The transverse-field Ising model on a polyhedron of 3 triangles, 3 quadrilaterals and 3 pentagons, at Γ = 0.5

With Pauli matrices on 11 sites, H = C − Γ Σ Xᵢ and C = Σ J ZᵢZⱼ over 18 bonds:
J = 1 on the path 1–2–…–11, 1–8, 1–9, 2–6, 3–9, 4–9, 5–10, 7–11, 9–11
Bound the lowest energy E₀.

Bounds are rounded outwards (lower ones down, upper ones up), and the values g(b) are rounded down before they are summed. Errors come from the printed bounds.

C is least, −12, in 2 configurations, such as {2,5,7,9} down, which frustrates 1–8, 3–4, 10–11. So −12 − 11×0.5 = −17.5 ≤ E₀ ≤ −12. Give each site half of its bonds' energy, of size at most ½Σ|J|. Xᵢ anticommutes with that, so E₀ ≥ −10×√(0.5² + 1.5²) − √(0.5² + 3²) ≥ −18.853. That ignores frustration. Sharing out only 0.25C, and bounding the rest by C's minimum, E₀ ≥ −0.75×12 − 10×√(0.5² + 0.375²) − √(0.5² + 0.75²) ≥ −16.152.

No off-diagonal element is positive, so E₀ ≥ min Hψ/ψ over configurations, for any ψ > 0 (Barta). Take ψ = r^(C/2) with r = 0.62. If flipping site i raises C by 2bᵢ, then Hψ/ψ = Σ g(bᵢ) with g(b) = −b/2 − 0.5×0.62ᵇ, which is at least −3.029 at b = 6, −2.074 at 4, −1.62 at 3, −1.193 at 2, −0.81 at 1, −0.5 at 0, −0.307 at −1, −0.301 at −2, −0.598 at −3, −1.384 at −4, −5.803 at −6. The worst configuration at each value of C:
C | configurations | down spins of the worst | Hψ/ψ
−12 | 2 | {2,5,7,9} | g(6) + 4g(3) + 6g(1) ≥ −14.369
−10 | 18 | {1,2,5,7,9} | g(4) + 4g(3) + 5g(1) + g(−1) ≥ −12.911
−8 | 66 | {1,2,3,5,7,9} | 5g(3) + g(2) + 2g(1) + 3g(−1) ≥ −11.834
−6 | 148 | {2,5,9} | g(6) + 2g(3) + 5g(1) + 2g(−1) + g(−3) ≥ −11.531
−4 | 264 | {1,3,4,6,8} | 2g(3) + g(2) + 6g(1) + 2g(−3) ≥ −10.489
−2 | 372 | {1,2,5,7} | 3g(3) + 3g(1) + 4g(−1) + g(−4) ≥ −9.902
0 | 372 | {2,5,7} | 4g(3) + 6g(−1) + g(−6) ≥ −14.125
2 | 306 | {2,4,6,7} | g(3) + 4g(1) + 4g(−1) + g(−3) + g(−4) ≥ −8.07
4 | 258 | {2,3,5} | g(3) + 4g(1) + 2g(−1) + 3g(−3) + g(−4) ≥ −8.652
6 | 154 | {2,5} | 2g(3) + g(1) + 4g(−1) + 3g(−3) + g(−6) ≥ −12.875
8 | 42 | {2,5,6} | 2g(1) + 6g(−1) + 2g(−3) + g(−6) ≥ −10.461
10 | 24 | {2,6} | 2g(1) + 4g(−1) + 4g(−3) + g(−6) ≥ −11.043
12 | 20 | {2} | g(3) + 3g(−1) + 6g(−3) + g(−6) ≥ −11.932
18 | 2 | {} | 10g(−3) + g(−6) ≥ −11.783
So Barta's bound is E₀ ≥ −14.369.

The eigenvector certifies −12.90108 ≤ E₀ ≤ −12.90107. It has mean X ≈ 0.32, and weight ≈ 0.70 on the 2 minima of C. Optimized Barta and Rayleigh bounds, with sizes counted after symmetry, and errors from that upper end relative to the 0.90107 that it gains below −12:
  log ψ ∝ C (1 parameter): −14.351 (161%) and −12.524 (42%)
  a weight per bond (4 parameters): −13.269 (41%) and −12.792 (12%)
  + ZᵢZⱼ at distance 2 (11 parameters): −12.983 (9.1%) and −12.868 (3.7%)
  + all ZᵢZⱼ (13 parameters): −12.974 (8.1%) and −12.873 (3.1%)
  + any function of each bᵢ (20 parameters, 0.1 s): −12.9092 (0.90%) and −12.8963 (0.53%)
Minimizing ⟨H⟩ subject only to ⟨O†O⟩ ≥ 0 needs no enumeration. It gives −13.407 (56%; 43 moments) with O spanned by 1 and single Paulis, −13.145 (27%; 92 moments) with bond ZZ too and −12.9060 (0.55%; 587 moments, 0.7 s) with all bond strings.

The two simple lower bounds at other fields, each retuned, with wC shared out among the sites and the rest bounded by C's minimum:
Γ | w | anticommutation ≥ | r | Barta ≥ | E₀ ≤
0.25 | 0.15 | −14.08 | 0.541 | −12.98 | −12.23
1 | 0.55 | −20.30 | 0.71 | −17.82 | −15.40
3 | 1 | −37.79 | 0.861 | −36.38 | −34.42
10 | 1 | −111.56 | 0.9524 | −111.17 | −110.44